Exactly solvable pieces for the SU(3) Heisenberg model on the stacked honeycomb lattice, J = (1/2, 1)

SU(3) spins, each with three colours, sit on the infinite stacked honeycomb lattice (identical layers directly above each other). Its 3D cell has two sites (A1, A2), and A2(−1,0,0) is A2 shifted by (−1,0,0) cells. Each cell's five bonds form two symmetry classes:
class 1, J₁ = 1/2: A1–A2, A1–A2(−1,0,0), A1–A2(0,−1,0) (in a layer, making sheets)
class 2, J₂ = 1: A1–A1(0,0,1), A2–A2(0,0,1) (between layers, making chains)
H = Σ J Pᵢⱼ counts each bond once, and Pᵢⱼ swaps two sites' colours. Bound the ground-state energy per site, e.

Decimal bounds are rounded outwards (lower ones down, upper ones up). Gaps and percentages come from the printed numbers.

Let pₖ be the mean of ⟨P⟩ over class k. The classes have 3/2 and 1 bonds per site, so e = (3/4)p₁ + p₂. An operator inequality on a small piece, averaged over its symmetry copies, constrains p₁ and p₂ in any state. Minimizing e under such constraints gives a lower bound. A piece's sites are numbered as listed. The sum C of all swaps within a set equals Σ (column − row) over the boxes of its Young diagram, which has at most three rows, and subsets' diagrams combine by the Littlewood–Richardson rule. Diagrams are given by row lengths, in the order of the C terms.

Single bonds allow −1 ≤ p₁, p₂ ≤ 1, so e ≥ −7/4, with the optimum p = (−1, −1).

Stars.
(a) On the three-arm star {A1, A2, A1(0,0,1), A1(0,0,−1)}, P₁₂+P₁₃+P₁₄ = C(1…4) − C(2…4) has minimum −2, at [2,1,1] [2,1] (C = −2, 0), and next −1, at [3,1] [3] (C = 2, 3). Its bonds 1–2 (class 1) and 1–3, 1–4 (class 2) give p₁ + 2p₂ ≥ −2, which the last optimum's −3 violates.
(b) On the four-arm star {A1, A2, A1(0,0,1), A1(0,0,−1), A2(−1,0,0)}, P₁₂+P₁₃+P₁₄+P₁₅ = C(1…5) − C(2…5) has minimum −2, at [2,2,1] [2,2] (C = −2, 0) and [3,1,1] [3,1] (C = 0, 2), and next −1, at [4,1] [4] (C = 5, 6). Its bonds 1–2, 1–5 (class 1) and 1–3, 1–4 (class 2) give 2p₁ + 2p₂ ≥ −2, which the last optimum's −4 violates.
By (a) and (b), e = (1/4)(p₁ + 2p₂) + (1/4)(2p₁ + 2p₂) ≥ −1/2 − 1/2 = −1, now at p = (0, −1).

Complete multipartite pieces.
(c) On the square {A1, A2(0,0,1), A2, A1(0,0,1)} (opposite corners first), P₁₃+P₁₄+P₂₃+P₂₄ = C(1…4) − C(3,4) − C(1,2) has minimum −2, at [2,1,1] [2] [1,1] (C = −2, 1, −1) and [2,2] [2] [2] (C = 0, 1, 1), up to swapping like groups of sites, and next 0, for example at [2,1,1] [1,1] [1,1] (C = −2, −1, −1). Its bonds 1–3, 2–4 (class 1) and 1–4, 2–3 (class 2) give 2p₁ + 2p₂ ≥ −2, which the last optimum's −2 just meets.
They gain nothing, as p = (0, −1) still satisfies the one inequality kept for these pieces.

Trial states give upper bounds.
A group of n sites, antisymmetrized in n colours, has P = −1 inside. Between groups of n and m sites with s colours in common, ⟨P⟩ = s/(nm).
Colour {A1, A1(0,0,1)} with 1,2, {A2, A2(0,0,−1)} with 1,2, {A2(0,0,1)} with 3 and {A1(0,0,2)} with 3, and repeat by (1,0,0), (0,1,1) and (0,1,−2). Then p₁ = (6 × 0 + 3 × 1/2)/9 = 1/6 and p₂ = (2 × (−1) + 4 × 0)/6 = −1/3, so e ≤ −5/24 < −0.2083.
Colour {A1, A1(0,0,1), A1(0,0,−1)} with 1,2,3 and {A2, A2(0,0,1), A2(0,0,−1)} with 1,2,3, and repeat by (1,0,0), (0,1,1) and (0,1,−2). Then p₁ = 1/3 and p₂ = (4 × (−1) + 2 × 1/3)/6 = −5/9, so e ≤ −11/36 < −0.3055.
Random colours have e = 7/12, and the second state gains 8/9 on that.

Each row keeps the pieces above it, except in the last column. Gaps run from the exact fractions above to the −11/36 of the second state, relative to that gain.
pieces added | inequalities kept for these pieces (the strongest for each left side) | e ≥ | gap | e ≥ from these and single bonds
single bonds | 4 | −1.7500 | 163% | −1.7500
stars | 7 | −1.0000 | 78% | −1.0000
complete multipartite pieces | 1 | −1.0000 | 78% | −1.0000
The last column also rests on:
  for complete multipartite pieces, e = (1/4)p₂ + (3/8)(2p₁ + 2p₂) ≥ −1/4 − 3/4 = −1
Of the inequalities kept in all rows together, five aren't printed above, as no bound in the table needs them.

So −1.0000 ≤ e ≤ −0.3055. The second state leaves slack 11/9 in (a) and 14/9 in (b). Multiplied by 1/4 and 1/4, that is 44% and 56% of the gap of 25/36. With e ≤ −11/36, the inequalities above force p₁ ≤ 0.926; p₂ ≤ 0.445.

Varying J₁ alone also uses:
  3p₁ + p₂ ≥ −2, from equal weights on the four-arm star {A1, A2, A1(0,0,1), A2(−1,0,0), A2(0,−1,0)}
  3p₁ + 2p₂ ≥ −2, from equal weights on the five-arm star {A1, A2, A1(0,0,1), A1(0,0,−1), A2(−1,0,0), A2(0,−1,0)}
The bound is then a broken line:
J₁ | optimal p | e ≥
0 to 1 | (0, −1) | −1
1 to 2 | (−2/3, 0) | −J₁